Choosing N-representability conditions beyond P, Q and G: the valence electrons of the molecule [CH]#[Ga] with its C–Ga bond stretched to 2.60 Å

The molecule CHGa (SMILES [CH]#[Ga]), with its C–Ga bond stretched from 1.89 to 2.60 Å. It lies in the xy plane. Bond lengths in Å: C–H 1.12. We keep 8 electrons in 9 localized RHF/def2-SVP orbitals, and freeze the other 30. Filled in the mean field: 1 = σ(C–H), 2 = sp(C), 3 = s(Ga), 4 = πz(C–Ga). Empty: 5 = p(Ga), 6 = πz*(C–Ga), 7 = σ*(C–Ga), 8 = p(C), 9 = σ*(C–H).

H = Σ h_pq E_pq + ½ Σ (pq|rs)(E_pq E_rs − δ_qr E_ps), where E_pq = a_p†a_q + b_p†b_q, and a and b annihilate up and down electrons. Our bounds are for this finite model, defined by these rounded integrals, with h_pq = h_qp, (pq|rs) = (qp|rs) = (rs|pq) and all others zero. Repulsion integrals under 12 were replaced by their mean field. All energies are in millihartree.
h11 = −3192, h22 = −3055, h33 = −2046, h44 = −2632, h55 = −1693, h66 = −1902, h77 = −1899, h88 = −2979, h99 = −2398, h12 = −223, h13 = −4, h15 = −31, h17 = 21, h19 = −350, h23 = −71, h27 = −308, h28 = 67, h29 = −27, h35 = 39, h37 = 242, h38 = 131, h46 = −446, h57 = 8, h58 = −36, h59 = 6, h78 = −65, h79 = 5, h89 = −15
(11|11) = 682, (11|22) = 385, (11|33) = 172, (11|44) = 402, (11|55) = 174, (11|66) = 227, (11|77) = 211, (11|88) = 487, (11|99) = 624, (22|22) = 567, (22|33) = 209, (22|44) = 435, (22|55) = 199, (22|66) = 261, (22|77) = 281, (22|88) = 530, (22|99) = 418, (33|33) = 377, (33|44) = 204, (33|55) = 327, (33|66) = 302, (33|77) = 320, (33|88) = 192, (33|99) = 171, (44|44) = 412, (44|55) = 195, (44|66) = 256, (44|77) = 246, (44|88) = 449, (44|99) = 402, (55|55) = 319, (55|66) = 265, (55|77) = 280, (55|88) = 187, (55|99) = 172, (66|66) = 292, (66|77) = 275, (66|88) = 255, (66|99) = 228, (77|77) = 318, (77|88) = 255, (77|99) = 218, (88|88) = 626, (88|99) = 495, (99|99) = 624
(12|12) = 14, (14|14) = 29, (18|18) = 37, (19|19) = 151, (24|24) = 69, (26|26) = 16, (27|27) = 47, (28|28) = 89, (29|29) = 35, (35|35) = 70, (36|36) = 57, (37|37) = 61, (46|46) = 72, (48|48) = 23, (49|49) = 19, (56|56) = 15, (57|57) = 18, (67|67) = 17, (89|89) = 30
(11|12) = 35, (11|15) = 31, (11|17) = −21, (11|27) = 60, (11|29) = 53, (11|35) = −19, (11|37) = −32, (11|38) = −28, (11|46) = 115, (11|78) = −13, (22|19) = 102, (22|23) = 14, (22|27) = 104, (22|28) = −17, (22|29) = −45, (22|37) = −50, (22|38) = −31, (22|46) = 115, (22|79) = −26, (33|19) = 12, (33|27) = −33, (33|28) = −25, (33|38) = 20, (33|46) = −47, (44|12) = 21, (44|19) = 79, (44|27) = 66, (44|37) = −39, (44|38) = −23, (44|46) = 103, (55|27) = −25, (55|28) = −23, (55|38) = 15, (55|46) = −34, (66|19) = 33, (66|28) = −17, (66|37) = −13, (77|19) = 30, (77|28) = −29, (77|29) = −14, (77|37) = −16, (88|12) = 30, (88|15) = 17, (88|19) = 121, (88|27) = 100, (88|35) = −14, (88|37) = −43, (88|38) = −39, (88|46) = 132, (88|78) = −13, (88|79) = −13, (99|12) = 23, (99|15) = 27, (99|17) = −21, (99|27) = 74, (99|29) = 37, (99|35) = −17, (99|37) = −33, (99|38) = −29, (99|46) = 117, (99|78) = −13
(12|19) = 18, (12|29) = 18, (12|46) = 12, (14|16) = 14, (14|24) = 24, (14|26) = 12, (14|49) = 18, (16|24) = 13, (18|28) = 33, (18|89) = 29, (19|27) = 29, (19|46) = 38, (19|79) = −12, (23|28) = −12, (23|37) = −17, (24|26) = 31, (24|49) = 16, (24|67) = 17, (27|29) = −13, (27|38) = −12, (27|46) = 46, (28|78) = 23, (28|89) = 26, (34|36) = −23, (38|46) = −17

How cheaply can we bound the energy E of the lowest singlet to within 1.5? The variational 2-RDM (two-electron reduced density matrix) lower bound, or bootstrap, is a semidefinite program. Its unknowns are the one- and two-body moments (expectation values), and it minimizes ⟨H⟩ under conditions that the true state meets. The moments that it finds, the minimizer, need not be those of any state. They can be taken real, and averaged over spin rotations and the changes of orbitals' signs that leave H unchanged. We start with the sum rules ⟨N⟩ = 8, ⟨E_pq N⟩ = 8⟨E_pq⟩ and ⟨S²⟩ = 0, and with ⟨O†O⟩ ≥ 0 for every O that removes two electrons (the P condition), adds two (Q) or moves one (G). At each step we try further conditions, going on to larger ones, up to a limit, if none gains much. We shortlist them by their results, and from that list keep the cheapest that meets the target, or else the cheapest that gains at least half as much as the best.

For orbital 1, say, α1 = a1†a1, β1 = b1†b1, α1′ = 1 − α1, n1 = E11, m1 = 2 − n1, q1 = n1 − 1, S1 is its spin, and z1, s1 and d1 project on zero, single and double occupation. A configuration lists the number of electrons in each orbital. The upper bound comes from a trial state, here the lowest singlet eigenvector, at −12959.46. Its main configurations, with their weights rounded down, are 222000110 44.5%, 222000020 31.0%, 222010010 10.6%, 222000200 2.4%, 222010100 1.1%, 212000120 0.76%. Numbers are computed in floating point unless they are called proved. Proved bounds are rounded outwards. Unproved energies and gains can be off by 1 in their last digit, as we round them so that they add up. Working uses the printed numbers, an expectation value given without working uses the unrounded moments, and a 0 may be a small number rounded.

Step 1. P, Q and G give −12993.56, which leaves a gap of 34.10. We show a few of the moments, rounded, in units of 10⁻³. We mostly pick ones that differ a lot from the trial state's, or that a test below depends on.
moment | meaning | trial state | minimizer
n4 | electrons in πz(C–Ga) | 53 | 340
q8 | excess electrons in p(C) | 296 | 128
z3 | s(Ga) empty | 23 | 55
S3·S8 | spin correlation of s(Ga) and p(C) | 0 | −32
S4·S5 | spin correlation of πz(C–Ga) and p(Ga) | 0 | −53
E64 | an electron from πz(C–Ga) to πz*(C–Ga) | 1 | −40
E91² | a pair from σ(C–H) to σ*(C–H) | −175 | −235
Against the trial state, the minimizer changes the terms of H that move no electrons by +32.2. Among the others, it saves most on moving an electron from πz(C–Ga) to πz*(C–Ga) (−16.6), then a pair from σ(C–H) to σ*(C–H) (−9.2), then a pair from s(Ga) to σ*(C–Ga) (−6.8).

Erdahl's T1 condition is ⟨O†O + OO†⟩ ≥ 0 for any sum O of products of three annihilators. The three-body terms cancel. T2 is like T1, but for products of a creator followed by two annihilators. The negative eigenvalues of the whole T1 matrix, over spin orbitals, add up to −1616 in those units, with most weight on products of the orbitals 378 (4%), 246 (3%), 278 (3%) and 247 (3%). Those of T2 add up to −7818, led by 3†38 (1%), 3†24 (1%), 3†37 (1%) and 6†46 (1%).

To find the numbered tests, we scan thousands of simple inequalities at the minimizer, and pick a few that it breaks, favouring short ones with a large estimated gain. For contrast, we sometimes add one that it meets.

(1) An odd number of electrons in p(C) leaves a net spin. With Y = q8 and T = 2 S3 + S8, Y + 2Tz is odd, so its square is at least 1, and averaging over rotations gives 3Y² + 4T² ≥ 3.
⟨Y²⟩ = ⟨1 − s8⟩ = 1000 − 575 = 425
⟨T²⟩ = ⟨3 s3 + ¾ s8 + 4 S3·S8⟩ = 3(31) + ¾(575) + 4(−32) ≈ 396
⟨3Y² + 4T² − 3⟩ = 3(425) + 4(396) − 3000 = −141, which is impossible. The trial state gives 145.

(2) The spin of s(Ga) can't pair fully with πz(C–Ga) and p(C) at once. They have spin j ≤ 1, and its product with a spin ½ is at least −(j + 1)/2. So S3·(S4 + S8) ≥ −s3.
⟨s3 + S3·S4 + S3·S8⟩ = 31 + (−14) + (−32) = −15, which is impossible. The trial state gives 11.9. Mixing in 15/26.9 ≈ 56% of the trial state would repair it, so alone it can close at most that much of the gap.

Braces limit O to some orbitals. Three sets in braces give the orbitals for each of O's three factors. Doublet or quartet limits O to that spin. We can ask that a few orbitals have a positive reduced density matrix, with only the electron numbers and spins that the other orbitals can complete. Its higher moments are new unknowns, shared with any other condition on those orbitals.
A condition's cost is its number of Lagrange multipliers: one for an equation or inequality, and r(r + 1)/2 for each spin block with r rows, which makes 10044 for P, Q and G. Its least eigenvalue is that of its matrix at the current minimizer, in the moments' units, with a row for each distinct product of operators. Its gain is the rise in the bound when we add it and solve again. A density matrix has a row for each allowed state. Higher moments are chosen to make the least eigenvalue as large as possible, even where kept conditions share them.
To search for good orbitals for a type of condition, we estimate the gains of many choices, solve with up to three of the most promising, and list the best. Other candidates may just take the orbitals of a numbered test. In all we solve with 14 conditions, and list 10.
condition | cost | least eigenvalue | gain
(2) alone | 1 | – | 0.38
density matrix of {3,8} | 15 | −1.5 | 0.19
(1) for every choice of orbitals | 72 | – | 0.23
density matrix of {1,2,9} | 105 | −0.58 | 1.61
(2) for every choice of orbitals | 252 | – | 0.78
T2 on {3,7,8} | 423 | −18 | 1.00
quartet T2 on {3,4,5,6}†{2,4,6,7,8}{3,4,6,7,8} | 1830 | −18 | 3.25
density matrices of {1,2,7,9} and {1,2,8,9} | 1890 | −0.27 | 8.46
T1 on {1,2,3,7,8,9} | 2695 | −17 | 3.26
quartet T2 on {2,3,4,6,7,8} | 4095 | −23 | 5.18
We keep the density matrices of {1,2,7,9} and {1,2,8,9}, and the gap falls to 25.64.

Step 2.
moment | meaning | trial state | minimizer
d6 | πz*(C–Ga) doubly occupied | 9 | 23
n4 | electrons in πz(C–Ga) | 53 | 353
q8 | excess electrons in p(C) | 296 | 109
z3 | s(Ga) empty | 23 | 52
E64 | an electron from πz(C–Ga) to πz*(C–Ga) | 1 | −42

The negative eigenvalues of T2 add up to −5942, led by 3†38 (2%), 3†24 (2%), 3†34 (1%) and 6†46 (1%).

(3) W = 2 S3·S8 + S3·S4 vanishes unless s(Ga) has an unpaired electron. If only orbital 8 has one too, W ≥ −3/2, and if only 4 has, W ≥ −¾. If both have, W is ¾ in the quartet and −¾ ± ½√3 in the doublets. So, rounding down, W ≥ −(13/8) s3.
⟨(13/8) s3 + 2 S3·S8 + S3·S4⟩ = (13/8)(31) + 2(−31) + (−12) ≈ −23.6, which is impossible. The trial state gives 19.5. So alone it can close at most 23.6/43.1 ≈ 55% of the gap.

(4) The spin of πz*(C–Ga) can't pair fully with πz(C–Ga) and p(C) at once. They have spin j ≤ 1. So S6·(S4 + S8) ≥ −s6.
⟨s6 + S4·S6 + S6·S8⟩ = 31 + (−27) + (−24) = −20, which is impossible. The trial state gives 3.3.

We solve with 10 conditions, and list 7.
condition | cost | least eigenvalue | gain
(3) alone | 1 | – | 0.40
density matrix of {3,4,8} | 105 | −0.68 | 0.64
density matrix of {4,6,8} | 105 | −0.78 | 0.75
T2 on {2,3,7,8}†{3,7}{2,3,8} | 1200 | −19 | 1.69
T2 on {3,5,7,8} | 2380 | −24 | 2.32
quartet T2 on {2,3,4,6,7,8} | 4095 | −24 | 4.91
quartet T2 on {2,3,5,6,7,8}†{2,4,6,7,8}{3,4,6,7,8} | 4095 | −24 | 5.23
We keep quartet T2 on {2,3,5,6,7,8}†{2,4,6,7,8}{3,4,6,7,8}, and the gap falls to 20.41.

Step 3.
moment | meaning | trial state | minimizer
n4 | electrons in πz(C–Ga) | 53 | 259
q8 | excess electrons in p(C) | 296 | 170
m1n9 | holes in σ(C–H) times electrons in σ*(C–H) | 36 | 52
E64 | an electron from πz(C–Ga) to πz*(C–Ga) | 1 | −19
E51E87 | electrons from σ(C–H) to p(Ga) and from σ*(C–Ga) to p(C) | −85 | −163

The negative eigenvalues of T1 add up to −752, led by 149 (6%), 358 (5%), 248 (4%) and 159 (4%). Those of T2 add up to −3718, led by 3†15 (2%), 5†58 (1%), 3†35 (1%) and 8†19 (1%).

(5) This tests the amplitude for moving two electrons from σ(C–H) and σ*(C–Ga) to p(Ga) and p(C) with the T2 operators u = b8†a1a9, v = b7†a5a9, w = b8†a1a8 and x = b8†a8a9, writing (u,v) for ⟨u†v + vu†⟩.
(u,u) = ⟨α1β8′α9 + α1′β8α9′⟩ = ⟨¼ m1 + ¼ n9 + ¼ m1q8 − ¼ m1n9 − ¼ q8n9 + ⅓ S1·S8 + ⅓ S1·S9 + ⅓ S8·S9⟩ = ¼(43) + ¼(39) + ¼(7) − ¼(52) − ¼(3) + ⅓(−1) + ⅓(−2) + ⅓(−5) ≈ 5.8
(v,v) = ⟨α5β7′α9 + α5′β7α9′⟩ = ⟨½ n7 − ¼ n5n7 + ¼ n5n9 − ¼ n7n9 + ⅓ S5·S7 + ⅓ S5·S9 + ⅓ S7·S9⟩ = ½(482) − ¼(66) + ¼(32) − ¼(19) + ⅓(2) + ⅓(3) + ⅓(−3) ≈ 228
(w,w) = ⟨α1α8β8′ + α1′α8′β8⟩ = ⟨½ s8 + ⅔ S1·S8⟩ = ½(572) + ⅔(−1) ≈ 285
(x,x) = ⟨α8β8′α9 + α8′β8α9′⟩ = ⟨½ s8 + ⅔ S8·S9⟩ = ½(572) + ⅔(−5) ≈ 283
(u,v) = ⟨−a5†b8†b7a1⟩ = ⟨−⅓ E51E87 − ⅙ E81E57⟩ = −⅓(−163) − ⅙(67) ≈ 43
(u,w) = ⟨a9†a8 − a9†a8α1′ − a9†a8β8⟩ = ⟨½ E98m8 − ⅙ E98m1 − ⅙ E91E18⟩ = ½(30) − ⅙(0) − ⅙(2) ≈ 14.7
(u,x) = ⟨−a8†a1β8 + a8†a1α9⟩ = ⟨−½ E81n8 + ⅙ E81n9 − ⅙ E91E89⟩ = −½(13) + ⅙(2) − ⅙(−6) ≈ −5.2
(v,w) = 0
(v,x) = ⟨−a8†b7†b8a5⟩ = ⟨−⅙ E75 − ⅙ E75q8 − ⅓ E85E78⟩ = −⅙(228) − ⅙(−39) − ⅓(210) = −101.5
(w,x) = ⟨−a9†a1α8 + a9†a1β8⟩ = ⟨⅙ E91 + ⅙ E91q8 + ⅓ E81E98⟩ = ⅙(−13) + ⅙(−32) + ⅓(−22) ≈ −14.8
For O = 16u − 3v − w − x, (O,O) = 256(5.8) + 9(228) + 285 + 283 − 96(43) − 32(14.7) − 32(−5.2) + 6(0) + 6(−101.5) + 2(−14.8) ≈ −966, which is impossible. The trial state gives 909. So alone it can close at most 966/1875 ≈ 52% of the gap.

We solve with 16 conditions, and list 12.
condition | cost | least eigenvalue | gain
(5) alone | 1 | – | 0.29
(5) with any coefficients | 10 | −4.1 | 0.30
density matrix of {1,5,8,9} | 945 | −0.21 | 1.30
T2 on {1,3,5,7} | 2380 | −10 | 0.50
T1 on {1,2,5}{7,8,9}{1,2,4,6,7,9} | 4236 | −7.9 | 1.35
T1 on {2,3,4,5,6,7,8} | 6958 | −17 | 2.42
T1 on {1,2,3,4}{1,2,5,8}{1,2,4,6,7,8,9} | 11923 | −16 | 2.79
T2 on {1,2,3,5,7,8}†{3,5,7,8}{2,3,5,7,8} | 12270 | −16 | 2.08
T1 on {1,2,3,4,5,6,7,8} | 15792 | −19 | 3.62
quartet T2 on {1,2,3,5,6,7,8,9}†{1,3,4,5,6,7,8}{2,3,4,5,6,7,8} | 25200 | −14 | 4.68
T2 on {1,3,5,7,8,9} | 27531 | −15 | 2.56
all of T1 | 32490 | −20 | 6.59
We keep T1 on {1,2,3,4,5,6,7,8}, and the gap falls to 16.79.

Step 4.
moment | meaning | trial state | minimizer
n4 | electrons in πz(C–Ga) | 53 | 224
q8 | excess electrons in p(C) | 296 | 187
S4·S5 | spin correlation of πz(C–Ga) and p(Ga) | 0 | −30
E64 | an electron from πz(C–Ga) to πz*(C–Ga) | 1 | −4
E73² | a pair from s(Ga) to σ*(C–Ga) | −57 | −117
Against the trial state, the minimizer changes the terms of H that move no electrons by +17.9. Among the others, it saves most on moving an electron from πz(C–Ga) to πz*(C–Ga) (−8.7), then a pair from s(Ga) to σ*(C–Ga) (−3.6), then an electron from σ(C–H) to p(Ga) (−3.4).

The negative eigenvalues of T1 add up to −228, led by 149 (18%), 159 (8%), 179 (7%) and 129 (5%). Those of T2 add up to −1863, led by 8†19 (2%), 3†15 (2%), 1†18 (1%) and 5†58 (1%).

T2′ extends T2 by letting each of its two squares add its own single annihilators, on any of the same orbitals, to O.
We solve with 8 conditions, and list 7.
condition | cost | least eigenvalue | gain
density matrices of {1,2,3}, {1,3,5}, {1,5,8} and {5,8,9} | 420 | −0.28 | 0.53
T1 on {7,9}{1,2,5,6,9}{1,2,4,5,6,8,9} | 4081 | −7.3 | 1.06
T2 on {1,3,5,7,8}†{1,5,7,8}{3,5,7,8} | 7945 | −5.6 | 0.62
quartet T2 on {1,2,4,5,6,7,8,9} | 25200 | −7.6 | 3.00
T2′ on {1,2,3,5,7,8,9}†{1,3,7,8}{2,3,5,7,8} | 31647 | −19 | 3.09
all of T1 | 32490 | −9.1 | 2.97
T2 on {1,2,3,4,5,6,7,8}†{1,3,4,7,8}{1,3,4,5,6,7,8} | 77860 | −8.2 | 2.01
We keep quartet T2 on {1,2,4,5,6,7,8,9}, and the gap falls to 13.79.

Step 5.
moment | meaning | trial state | minimizer
d4 | πz(C–Ga) doubly occupied | 21 | 71
n4 | electrons in πz(C–Ga) | 53 | 221
q8 | excess electrons in p(C) | 296 | 196
E21 | an electron from σ(C–H) to sp(C) | 5 | 17
E64 | an electron from πz(C–Ga) to πz*(C–Ga) | 1 | −12

The negative eigenvalues of T2 add up to −1015, led by 3†15 (3%), 3†19 (2%), 3†37 (2%) and 3†35 (2%).

(6) X = n5 + n9 − m1, the electrons in σ(C–H), p(Ga) and σ*(C–H) less 2, takes integer values, so X² ≥ X.
⟨X⟩ = ⟨n5 + n9 − m1⟩ = 201 + 36 − 40 = 197
⟨X²⟩ = ⟨m1 + n5 + n9 + 2 z1 + 2 d5 + 2 d9 − 2 m1n5 − 2 m1n9 + 2 n5n9⟩ = 40 + 201 + 36 + 2(11) + 2(14) + 2(10) − 2(34) − 2(44) + 2(13) = 217
⟨½X(X − 1)⟩ = ½(217) − ½(197) = 10, so it holds. The trial state gives 15.7.

We solve with 5 conditions, and list 4.
condition | cost | least eigenvalue | gain
density matrix of {2,3,7,8} | 945 | −0.11 | 1.25
T2′ on {1,2,3,5,7,8,9}†{1,3,7,8}{2,3,5,7,8} | 31647 | −16 | 1.82
quartet T2 | 52650 | −6.4 | 2.02
T2 on {2,3,4,5,6,7,8} | 69874 | −13 | 2.97
We keep T2′ on {1,2,3,5,7,8,9}†{1,3,7,8}{2,3,5,7,8}, and the gap falls to 11.97.

Step 6. The unit is now 10⁻⁴.
moment | meaning | trial state | minimizer
d4 | πz(C–Ga) doubly occupied | 206 | 734
n4 | electrons in πz(C–Ga) | 531 | 2162
q8 | excess electrons in p(C) | 2964 | 2000
E21 | an electron from σ(C–H) to sp(C) | 46 | 157
E64 | an electron from πz(C–Ga) to πz*(C–Ga) | 7 | −166

The negative eigenvalues of T1 add up to −718, led by 149 (19%), 159 (17%), 129 (5%) and 249 (4%). Those of T2 add up to −4803, led by 3†19 (4%), 3†34 (2%), 3†36 (2%) and 3†35 (2%).

We solve with 5 conditions, and list 4.
condition | cost | least eigenvalue | gain
density matrix of {1,3,5,9} | 945 | −0.66 | 0.15
T1 on {1,2,3,7,8}{1,2,4,8,9}{1,2,4,5,6,7} | 18204 | −41 | 0.45
quartet T2 | 52650 | −40 | 0.98
T2 on {2,3,4,5,6,7,8} | 69874 | −100 | 1.87
We keep quartet T2, and the gap falls to 10.99.

Step 7.
moment | meaning | trial state | minimizer
d4 | πz(C–Ga) doubly occupied | 206 | 668
n4 | electrons in πz(C–Ga) | 531 | 1935
q8 | excess electrons in p(C) | 2964 | 2161
E21 | an electron from σ(C–H) to sp(C) | 46 | 158
E64 | an electron from πz(C–Ga) to πz*(C–Ga) | 7 | −140
Against the trial state, the minimizer changes the terms of H that move no electrons by +14.0. Among the others, it saves most on moving an electron from πz(C–Ga) to πz*(C–Ga) (−7.3), then an electron from σ(C–H) to sp(C) (−4.0), then a pair from s(Ga) to σ*(C–Ga) (−2.5).

The negative eigenvalues of T2 add up to −2144, led by 3†33 (3%), 3†35 (2%), 3†36 (2%) and 3†37 (2%).

We solve with 4 conditions, and list 3.
condition | cost | least eigenvalue | gain
density matrix of {1,2,3,5} | 945 | −0.03 | 0.01
T2 on {1,2,4,5,9} | 9150 | −4.6 | 0.00
T2 on {2,3,4,5,6,7,8} | 69874 | −81 | 1.44
We keep T2 on {2,3,4,5,6,7,8}, and the gap falls to 9.55.

In one more step we solve with 2 conditions, but the one that we would keep narrows the gap by only 3%. We stop without it.

These seven additions cost 201148, and fall short of the target. Leaving out each addition in turn would lose 2.25, 0.00, 0.20, 0.00, 0.34, 0.55 and 1.44. For comparison, P, Q and G would leave 18.88 with all of T1 at a cost of 32490, or 1.27 with all of T2′ at a cost of 332028.

For the conditions that we kept, the Lagrange multipliers write H as a constant plus terms with nonnegative expectation values (a sum-of-squares certificate, too long to print). Rounding them and the trial state, checking in exact arithmetic and rounding the result outwards proves −12969.01 ≤ E ≤ −12959.45.
Evaluating the certificate in the trial state shows where the remaining gap is, rounded so as to add up: 0.46 in P, 1.07 in Q, 2.28 in G, 0.66 in the density matrices of {1,2,7,9} and {1,2,8,9}, 0.52 in T1 on {1,2,3,4,5,6,7,8}, 0.77 in T2′ on {1,2,3,5,7,8,9}†{1,3,7,8}{2,3,5,7,8}, 2.11 in quartet T2 and 1.68 in T2 on {2,3,4,5,6,7,8}. The other conditions have under 0.01 each.